Ground-state bootstrap of an anharmonic well in a magnetic field

A spinless particle of unit mass and charge moves in ℝ², with ħ = 1, in a uniform field B = 0.5 across the plane. H = ½(p − A)² + V, with A = ½B(−y, x) and
  V = 0.5x² + 0.1x⁴ + y² + y⁴ − 0.5x²y − 0.25y³.
Bound the ground energy E₀ on both sides.

Bounds, including those on V and trial energies, are rounded outwards (lower ones down, upper ones up). Widths and growth factors come from the printed numbers, and keep two significant digits.

Expanded,
  H = 0.5p_x² + 0.5p_y² − 0.25xp_y + 0.25yp_x + 0.1x⁴ + y⁴ − 0.5x²y − 0.25y³ + 0.53125x² + 1.03125y².
Means are averaged over the symmetry x → −x with complex conjugation. The equations of motion are
  i[H, x] = p_x + 0.25y
  i[H, y] = p_y − 0.25x
  i[H, p_x] = 0.25p_y − 0.4x³ + xy − 1.0625x
  i[H, p_y] = −0.25p_x − 4y³ + 0.5x² + 0.75y² − 2.0625y
and stationarity gives
  O = x: ⟨p_x⟩ + 0.25⟨y⟩ = 0
  O = p_y: (−4⟨p_x⟩ − 64⟨y³⟩ + 8⟨x²⟩ + 12⟨y²⟩ − 33⟨y⟩)/16 = 0
  O = xy: ⟨xp_y⟩ + ⟨yp_x⟩ − 0.25⟨x²⟩ + 0.25⟨y²⟩ = 0
  O = xp_x: (80⟨p_x²⟩ + 20⟨xp_y⟩ + 20⟨yp_x⟩ − 32⟨x⁴⟩ + 80⟨x²y⟩ − 85⟨x²⟩)/80 = 0
  O = yp_y: (16⟨p_y²⟩ − 4⟨xp_y⟩ − 4⟨yp_x⟩ − 64⟨y⁴⟩ + 8⟨x²y⟩ + 12⟨y³⟩ − 33⟨y²⟩)/16 = 0
No operator lowers the ground energy, so ⟨O†[H, O]⟩ ≥ 0:
  O = x − iy: −⟨xp_y⟩ + ⟨yp_x⟩ + 0.25⟨x²⟩ + 0.25⟨y²⟩ + 1 ≥ 0
  O = p_x + ip_y: (−20⟨p_x²⟩ − 20⟨p_y²⟩ + 32⟨x³p_y⟩ − 320⟨y³p_x⟩ + 40⟨x²p_x⟩ − 80⟨xyp_y⟩ + 60⟨y²p_x⟩ + 85⟨xp_y⟩ − 165⟨yp_x⟩ + 48⟨x²⟩ + 480⟨y²⟩ − 100⟨y⟩ + 125)/80 ≥ 0
  O = p_x − ip_y: (20⟨p_x²⟩ + 20⟨p_y²⟩ − 32⟨x³p_y⟩ + 320⟨y³p_x⟩ − 40⟨x²p_x⟩ + 80⟨xyp_y⟩ − 60⟨y²p_x⟩ − 85⟨xp_y⟩ + 165⟨yp_x⟩ + 48⟨x²⟩ + 480⟨y²⟩ − 100⟨y⟩ + 125)/80 ≥ 0
  O = p_x − ix: (−160⟨p_x²⟩ + 40⟨xp_y⟩ − 40⟨yp_x⟩ − 64⟨x⁴⟩ + 160⟨x²y⟩ − 74⟨x²⟩ − 80⟨y⟩ + 165)/160 ≥ 0
  O = p_y − iy: (−32⟨p_y²⟩ + 8⟨xp_y⟩ − 8⟨yp_x⟩ − 128⟨y⁴⟩ + 16⟨x²y⟩ + 24⟨y³⟩ + 126⟨y²⟩ − 24⟨y⟩ + 49)/32 ≥ 0
Products of x and p are Weyl-ordered.

The lowest Landau level and V ≥ −0.001, which a sum of squares proves, give E₀ ≥ 0.249. With mixed moments, H equals 1.32 + v†Gv, where the positive pivots of G's Gaussian elimination show that it is a sum of squares:
  v = (ip_y, p_x, y², x², y, ix, 1), G = [0.5, 0.088, 0.024, −0.14, 0.881, −0.125, −0.0128; 0.088, 0.5, 0, 0, 0.125, −0.538, 0; 0.024, 0, 1, 0, −0.125, −0.001, −0.278; −0.14, 0, 0, 0.1, −0.25, 0.0089, −0.0261; 0.881, 0.125, −0.125, −0.25, 1.58725, −0.189, 0.024; −0.125, −0.538, −0.001, 0.0089, −0.189, 0.58345, 0.0008; −0.0128, 0, −0.278, −0.0261, 0.024, 0.0008, 0.099], pivots ≈ 0.50, 0.48, 1.0, 0.059, 0.0050, 0.0026, 0.0086
So E₀ ≥ 1.32.

By themselves, squares O†O with O above weight 2 add nothing, since their leading terms can't cancel. They count in the rows that impose both ⟨O†O⟩ ≥ 0 and ⟨O†[H, O]⟩ ≥ 0. The weights are 1 for x and y and 2 for each momentum. The table has the least and greatest ⟨H⟩ that the constraints allow, for all O up to a weight, from exactly checked semidefinite duals. The width between them is relative to E₀ − min V ≈ 1.48.

constraints | free moments | lower | upper | width | seconds
squares only | 16 | 1.33 | none | — | 0.02
both, weight 2 | 13 | 1.33 | 1.81 | 0.32 | 0.04
both, weight 3 | 27 | 1.48354 | 1.497 | 0.0091 | 0.1
both, weight 4 | 43 | 1.4844313 | 1.48454 | 7.3×10⁻⁵ | 0.4
both, weight 5 | 70 | 1.48443484 | 1.48443492 | 5.4×10⁻⁸ | 2

A trial state with 46 oscillator states a mode gives E₀ ≤ 1.48443485. With constraints left out at weight 3, each bound's distance from the opposite end of the best interval, [1.48443484, 1.48443485], grows by the factor in brackets:

restriction | lower | upper
momenta appear in no product | 1.4803 (×4.6) | 1.74 (×20)
no O above weight 2 mixes variables | 1.4831 (×1.5) | 1.503 (×1.5)
⟨O†[H, O]⟩ ≥ 0 only to weight 2, stationarity kept | 1.33 (×170) | 1.81 (×26)
⟨O†O⟩ only to weight 2 | 1.33 (×170) | 1.80 (×25)

With ⟨H⟩ at most the trial state's energy, the constraints bound other means, beside uncertified values.

mean of | certified at weight 3 | an optimum with squares only
L = xp_y − yp_x | [0.0159, 0.0177] | 0.014
x² + y² | [0.6641, 0.6688] | 0.76
y | [0.0799, 0.0850] | 0.083
x² − y² | [0.1816, 0.1862] | 0.18
(x² + y²)² | [0.891, 0.913] | 0.58

The trial states (x + iy)ᵐ exp(−(x² + y²)/4v) have energies
  m = 0: 0.25/v + 1.5625v + 3.3v² ≤ 1.589 at v = 0.27
  m = 1: 0.5/v − 0.25 + 3.125v + 9.9v² ≤ 3.150 at v = 0.25
At B = 0, weight 3 and a trial state put the ground energy in [1.4645, 1.4657], so the diamagnetic shift is in [0.01873, 0.01994]. In other fields, at weight 3:

B | E₀ | ⟨xp_y − yp_x⟩
0.25 | [1.469, 1.483] | [0.0061, 0.0115]
0.75 | [1.506, 1.519] | [0.0227, 0.0291]
1 | [1.539, 1.551] | [0.0302, 0.0373]